LiB⁷⁺ at a bond length of 1.5: bounding the mean distance from the nucleus of charge 5 from both sides by a moment bootstrap

An electron moves around two fixed nuclei on the z axis: A, of charge 5, at z = −0.75, and B, of charge 3, at z = 0.75. The boron nucleus is A, not B. The electron's distances are a from A and b from B. E is the ground-state energy. In atomic units, without the constant Coulomb energy between A and B,
  H = −∇²/2 + V, with V = −5/a − 3/b.
Take it as known from a trial state that E ≤ −14.5073. The trial state's other means are not bounds, however. The task is to bound the mean distance from the nucleus of charge 5 in the exact state, without a basis set.

Use the prolate spheroidal coordinates λ = 2(a + b)/3 and μ = 2(a − b)/3, and let p = λ² − μ², so that λ ≥ 1, −1 ≤ μ ≤ 1 and V = 8μ/(3p) − 32λ/(3p). The lowest state is unique and has no nodes, so it is a function of λ and μ. With Δ = ∇²,
  |∇λ|² = 16(λ² − 1)/(9p), |∇μ|² = 16(1 − μ²)/(9p), ∇λ·∇μ = 0, Δλ = 32λ/(9p), Δμ = −32μ/(9p).
The quantity to bound is the mean of O = 3λ/4 + 3μ/4. In the trial state, which comes from a large variational calculation, this mean is about 0.301 (computed).

Let ψ be the lowest state, ⟨X⟩ the mean of X with weight |ψ|², and g = ∇ ln ψ. For any function f, ⟨f(H − E)⟩ = 0, which after integrating by parts reads
  ⟨f|g|²/2 + f(V − E) − Δf/4⟩ = 0.
For any vector field Y, integrating by parts gives
  ⟨Y·g + div Y/2⟩ = 0,
where div(h∇v) = ∇h·∇v + hΔv. Here Y and ∇f must stay bounded near the charges, have no jumps, and grow at most like a power, so that no boundary term is left. The bootstrap keeps a few of these identities, forgets that they come from a wave function, and allows any probability distribution of the configuration and of g that satisfies them. The bound is the most extreme mean of any allowed distribution. An identity that this distribution already satisfies can't improve it alone. One that it violates may not either, if other distributions tie with it. To prove a bound, add the identities with multipliers, so that f and Y become sums. Completing the square in g gives
  ⟨f(V − E) − Δf/4 + div Y/2 − |Y|²/(2f)⟩ ≤ 0, provided that f ≥ 0.
As f ≥ 0, this stays true with E raised to −14.5073. Call the function in these brackets U. Then if O + U ≥ C everywhere, ⟨O⟩ ≥ C, and if O − U ≤ C everywhere, ⟨O⟩ ≤ C. “Proved” means that this was verified rigorously for all configurations by Bernstein subdivision. Proved bounds are rounded outwards. Limits are for ε → 0⁺, and a vanishing probability can still add to a mean that is large there. The distributions are rounded, so they meet even the kept identities only to within about 3% of their terms.

Each round scans a list of 27 simple identities (26 for the upper bound) for single additions, taking each f with its matching Y. It also looks for groups, by adding all the identities up to some degree and, if they gain, dropping the least useful in turn. It sets aside additions that gain too little, are numerically doubtful, or would bring more than 6 new identities or 14 in all. Of the rest it keeps the one with the largest estimate of ln(old gap/new gap)/(n + 1), even if another has a better bound. Here n is the number of identities added, and the gap is to the trial state's mean of O. Any other additions shown are picked afterwards, and only if their bounds are worse and don't nearly tie. The tests on the distributions also come afterwards, and play no part in the choice.

First the lower bound. Start with (1) and (2):
  (1) f = 1: ⟨|g|²⟩/2 + 8⟨μ/p⟩/3 − 32⟨λ/p⟩/3 − E = 0.
  (2) Y = ∇λ: ⟨∇λ·g⟩ + 16⟨λ/p⟩/9 = 0.
With f = 0.0002 and Y = 0.003∇λ, ⟨O⟩ ≥ 0.02 is proved.

Round 1. Some of the candidate identities:
  (3) Y = λ∇μ: ⟨λ∇μ·g⟩ − 16⟨λμ/p⟩/9 = 0.
  (4) Y = μ∇μ: ⟨μ∇μ·g⟩ + 8⟨1/p⟩/9 − 8⟨μ²/p⟩/3 = 0.
  (5) Y = ∇μ: ⟨∇μ·g⟩ − 16⟨μ/p⟩/9 = 0.
Adding identities to those kept so far would give (computed):
  (3): ⟨O⟩ ≥ 0.077
  (4): ⟨O⟩ ≥ 0.141
  (5): ⟨O⟩ ≥ 0.072
Keep (4). With f = 0.01 and Y = 0.06∇λ − 0.06μ∇μ, ⟨O⟩ ≥ 0.133 is proved.

Round 2. Some of the candidate identities:
  (6) Y = μ∇λ: ⟨μ∇λ·g⟩ + 16⟨λμ/p⟩/9 = 0.
  (7) f = μ: ⟨μ|g|²⟩/2 + 8⟨μ/p⟩/9 − 32⟨λμ/p⟩/3 + 8⟨μ²/p⟩/3 − E⟨μ⟩ = 0.
  (8) f = λ: ⟨λ|g|²⟩/2 − 8⟨λ/p⟩/9 − 32⟨λ²/p⟩/3 + 8⟨λμ/p⟩/3 − E⟨λ⟩ = 0.
  (9) Y = λ∇λ: ⟨λ∇λ·g⟩ + 8⟨λ²/p⟩/3 − 8⟨1/p⟩/9 = 0.
Adding identities to those kept so far would give (computed):
  (6): no gain (meaning under about 1% of what is left to gain)
  (5): ⟨O⟩ ≥ 0.158
  (3), (6), (7), (8) and (9): ⟨O⟩ ≥ 0.258
Keep (3), (6), (7), (8) and (9). Leaving one of them out would give, for example (computed):
  (3), (6), (7) and (8) alone: ⟨O⟩ ≥ 0.214
  (6), (7), (8) and (9) alone: ⟨O⟩ ≥ 0.172
With f = 0.10994 + 0.1103λ − 0.214μ and Y = (0.38 + 0.54λ − 0.8μ)∇λ + (0.7λ − 0.785μ)∇μ, ⟨O⟩ ≥ 0.256 is proved.
The allowed distribution with the smallest ⟨O⟩ is about this one (computed), which no wave function has:
  probability 0.628 at λ = 1.145, μ = −0.86 (0.21 from A), with g = −4.01∇λ − 3.51∇μ
  probability 0.36 at λ = 1.132, μ = −0.88 (0.19 from A), with g = −4.01∇λ − 3.51∇μ
  probability 0.008 at λ = 1.043, μ = 1 (on the axis, 0.032 from B), with g = −13∇λ + 5∇μ
  probability 0.002 at λ = 1.01, μ = −1 (on the axis, 0.0075 from A), with g = −3.96∇λ − 3.43∇μ
  probability 0.002 at λ = 1, μ = 0.97 (between A and B, 0.023 from B), with g = −11.4∇λ + 4.85∇μ
  probability 0.053ε at λ = 1/ε + 1, μ = 0 (far away, in the midplane), with g = −4.9∇λ − 6.35∇μ

Round 3. Some of the candidate identities, tested on this distribution with E = −14.5073:
  (10) f = λ²: ⟨λ²|g|²⟩/2 + 8⟨1/p⟩/9 − 8⟨λ²/p⟩/3 − 32⟨λ³/p⟩/3 + 8⟨λ²μ/p⟩/3 − E⟨λ²⟩ = 0.
    Here the left side tends to +∞.
  (11) Y = λ²∇λ: ⟨λ²∇λ·g⟩ + 32⟨λ³/p⟩/9 − 16⟨λ/p⟩/9 = 0.
    Here the left side tends to −∞.
  (12) Y = μ²∇λ: ⟨μ²∇λ·g⟩ + 16⟨λμ²/p⟩/9 = 0.
    Here the left side is −3.10 + 3.17 ≈ 0.07.
  (5) as above.
    Here the left side is −2.77 + 2.75 ≈ −0.02.
  (13) Y = μ²∇μ: ⟨μ²∇μ·g⟩ + 16⟨μ/p⟩/9 − 32⟨μ³/p⟩/9 = 0.
    Here the left side is −2.08 − 2.75 + 4.13 ≈ −0.70.
Adding identities to those kept so far would give (computed):
  (10) and (11): ⟨O⟩ ≥ 0.267
  (12): ⟨O⟩ ≥ 0.260
  (5): no gain
  (13): ⟨O⟩ ≥ 0.274
Keep (13). With f = 0.0563 + 0.0552λ − 0.1μ and Y = (0.181 + 0.31λ − 0.35μ)∇λ + (0.4λ − 0.36μ − 0.034μ²)∇μ, ⟨O⟩ ≥ 0.273 is proved.
The allowed distribution with the smallest ⟨O⟩ is about this one (computed), which no wave function has:
  probability 0.76 at λ = 1.126, μ = −0.76 (0.27 from A), with g = −4.09∇λ − 3.62∇μ
  probability 0.24 at λ = 1.135, μ = −1 (on the axis, 0.10 from A), with g = −4.03∇λ − 3.56∇μ
  probability 0.05ε at λ = 1/ε + 1, μ = 0 (far away, in the midplane), with g = −5.62∇λ − 7.25∇μ

Round 4. Some of the candidate identities, tested on this distribution with E = −14.5073:
  (14) f = μ²: ⟨μ²|g|²⟩/2 − 8⟨1/p⟩/9 + 8⟨μ²/p⟩/3 − 32⟨λμ²/p⟩/3 + 8⟨μ³/p⟩/3 − E⟨μ²⟩ = 0.
    Here the left side is 9.1 − 1.7 + 3.9 − 17.7 − 3.5 + 9.9 ≈ 0.0.
  (12) as above.
    Here the left side is −2.96 + 2.95 ≈ −0.01.
  (5) as above.
    Here the left side is −2.99 + 2.97 ≈ −0.02.
  (15) Y = λμ∇λ: ⟨λμ∇λ·g⟩ + 8⟨λ²μ/p⟩/3 − 8⟨μ/p⟩/9 = 0.
    Here the left side is 3.79 − 5.69 + 1.48 ≈ −0.42.
  (10) as above.
    Here the left side tends to +∞.
  (11) as above.
    Here the left side tends to −∞.
Adding identities to those kept so far would give (computed):
  (12) and (14): ⟨O⟩ ≥ 0.2768
  (5): ⟨O⟩ ≥ 0.2749
  (15): no gain
  (10) and (11): ⟨O⟩ ≥ 0.2845
Keep (10) and (11). With f = 0.06543 + 0.0313λ − 0.096μ + 0.0013λ² and Y = (0.1512 + 0.26λ − 0.36μ − 0.005λ²)∇λ + (0.35λ − 0.343μ − 0.035μ²)∇μ, ⟨O⟩ ≥ 0.2838 is proved.

Now the upper bound. Start with (1) and (2).
No bound is found with these alone, so the search first adds (4) and (8).
With f = 0.096 + 0.1λ and Y = 0.8∇λ − 0.8μ∇μ, ⟨O⟩ ≤ 0.78 is proved.
The allowed distribution with the largest ⟨O⟩ is about this one (computed), which no wave function has:
  probability 0.59 at λ = 1.084, μ = −0.89 (0.15 from A), with g = −3.91∇λ − 3.48∇μ
  probability 0.41 at λ = 1.4, μ = 0.8 (0.45 from B), with g = −3.39∇λ + 2.71∇μ

Round 1. Some of the candidate identities, tested on this distribution with E = −14.5073:
  (9) as above.
    Here the left side is −4.55 + 6.45 − 1.65 ≈ 0.25.
  (7) as above.
    Here the left side is −3.3 − 1.0 + 12.1 + 3.8 − 2.9 ≈ 8.7.
  (3) as above.
    Here the left side is −1.39 + 2.02 ≈ 0.63.
  (6) as above.
    Here the left side is 0.23 − 2.02 ≈ −1.79.
Adding identities to those kept so far would give (computed):
  (9): ⟨O⟩ ≤ 0.70
  (7): ⟨O⟩ ≤ 0.52
  (3): ⟨O⟩ ≤ 0.74
  (6): ⟨O⟩ ≤ 0.59
Keep (7). With f = 0.084 + 0.052λ + 0.04μ and Y = 0.43∇λ − 0.41μ∇μ, ⟨O⟩ ≤ 0.53 is proved.
The allowed distribution with the largest ⟨O⟩ is about this one (computed), which no wave function has:
  probability 0.83 at λ = 1.138, μ = −0.88 (0.19 from A), with g = −3.98∇λ − 3.34∇μ
  probability 0.17 at λ = 1.188, μ = 0.87 (0.24 from B), with g = −2.38∇λ + 1.98∇μ
  probability 0.13ε at λ = 1/ε + 1, μ = 1 (far away, on the axis, on the side of B), with g = 0

Round 2. Some of the candidate identities, tested on this distribution with E = −14.5073:
  (16) Y = μ³∇μ: ⟨μ³∇μ·g⟩ + 8⟨μ²/p⟩/3 − 40⟨μ⁴/p⟩/9 = 0.
    Here the left side is 1.60 + 3.82 − 4.91 ≈ 0.51.
  (6) as above.
    Here the left side is 2.54 − 2.36 ≈ 0.18.
  (9) as above.
    Here the left side is −4.32 + 6.48 − 1.65 ≈ 0.51.
  (5) as above.
    Here the left side is −1.91 + 2.09 ≈ 0.18.
Adding identities to those kept so far would give (computed):
  (16): ⟨O⟩ ≤ 0.423
  (6): no gain
  (9): ⟨O⟩ ≤ 0.482
  (5): no gain
Keep (16). With f = 0.094 + 0.052λ + 0.04μ and Y = 0.45∇λ + (0.21μ³ − 0.63μ)∇μ, ⟨O⟩ ≤ 0.428 is proved.
The allowed distribution with the largest ⟨O⟩ is about this one (computed), which no wave function has:
  probability 0.671 at λ = 1.101, μ = −0.78 (0.24 from A), with g = −3.75∇λ − 3.26∇μ
  probability 0.26 at λ = 1.196, μ = −1 (on the axis, 0.15 from A), with g = −3.87∇λ − 3.61∇μ
  probability 0.069 at λ = 1.4, μ = 1 (on the axis, 0.30 from B), with g = −2.18∇λ + 2.03∇μ
  probability 0.13ε at λ = 1/ε + 1, μ = 1 (far away, on the axis, on the side of B), with g = 0

Round 3. Some of the candidate identities, tested on this distribution with E = −14.5073:
  (10) as above.
    Here the left side tends to +∞.
  (11) as above.
    Here the left side is −5.0 + 10.1 − 3.6 ≈ 1.5.
  (17) Y = λμ∇μ: ⟨λμ∇μ·g⟩ + 8⟨λ/p⟩/9 − 8⟨λμ²/p⟩/3 = 0.
    Here the left side is 2.17 + 1.82 − 4.18 ≈ −0.19.
  (6) as above.
    Here the left side is 2.75 − 2.80 ≈ −0.05.
  (9) as above.
    Here the left side is −4.24 + 6.27 − 1.59 ≈ 0.44.
  (5) as above.
    Here the left side is −2.52 + 2.49 ≈ −0.03.
Adding identities to those kept so far would give (computed):
  (10) and (11): ⟨O⟩ ≤ 0.382
  (17): ⟨O⟩ ≤ 0.417
  (6): no gain
  (9): ⟨O⟩ ≤ 0.409
  (5): no gain
Keep (10) and (11). Leaving one of them out would give, for example (computed):
  (10) alone: ⟨O⟩ ≤ 0.386
With f = 0.1458 + 0.005λ + 0.043μ + 0.007λ² and Y = (0.472 − 0.01λ²)∇λ + (0.24μ³ − 0.67μ)∇μ, ⟨O⟩ ≤ 0.385 is proved.
The allowed distribution with the largest ⟨O⟩ is about this one (computed), which no wave function has:
  probability 0.34 at λ = 1.261, μ = −0.76 (0.38 from A), with g = −3.49∇λ − 3.09∇μ
  probability 0.31 at λ = 1.285, μ = −1 (on the axis, 0.21 from A), with g = −3.77∇λ − 3.56∇μ
  probability 0.29 at λ = 1, μ = −0.78 (between A and B, 0.17 from A), with g = −3.72∇λ − 3.29∇μ
  probability 0.06 at λ = 2.1, μ = 1 (on the axis, 0.83 from B), with g = −1.86∇λ + 1.87∇μ
  probability 0.26ε at λ = 1, μ = ε − 1 (at A), with g = −4.02∇λ − 3.75∇μ
  probability 0.048ε at λ = 1 + ε, μ = 1 (at B), with g = −2.3∇λ + 2.14∇μ

Round 4. Some of the candidate identities, tested on this distribution with E = −14.5073:
  (5) as above.
    Here the left side is −2.48 + 2.48 ≈ 0.00.
  (13) as above.
    Here the left side is −1.48 − 2.48 + 3.78 ≈ −0.18.
  (3) as above.
    Here the left side is −2.68 + 2.81 ≈ 0.13.
Adding identities to those kept so far would give (computed):
  (5): no gain
  (13): ⟨O⟩ ≤ 0.379
  (5) and (13): ⟨O⟩ ≤ 0.312
  (3): ⟨O⟩ ≤ 0.380
Keep (5) and (13). With f = 0.36255 + 0.008λ + 0.036μ + 0.007λ² and Y = (1.301 + 0.01λ²)∇λ + (1 − 0.734μ − 0.7μ² − 0.247μ³)∇μ, ⟨O⟩ ≤ 0.3128 is proved.

Together, 0.2838 ≤ ⟨O⟩ ≤ 0.3128.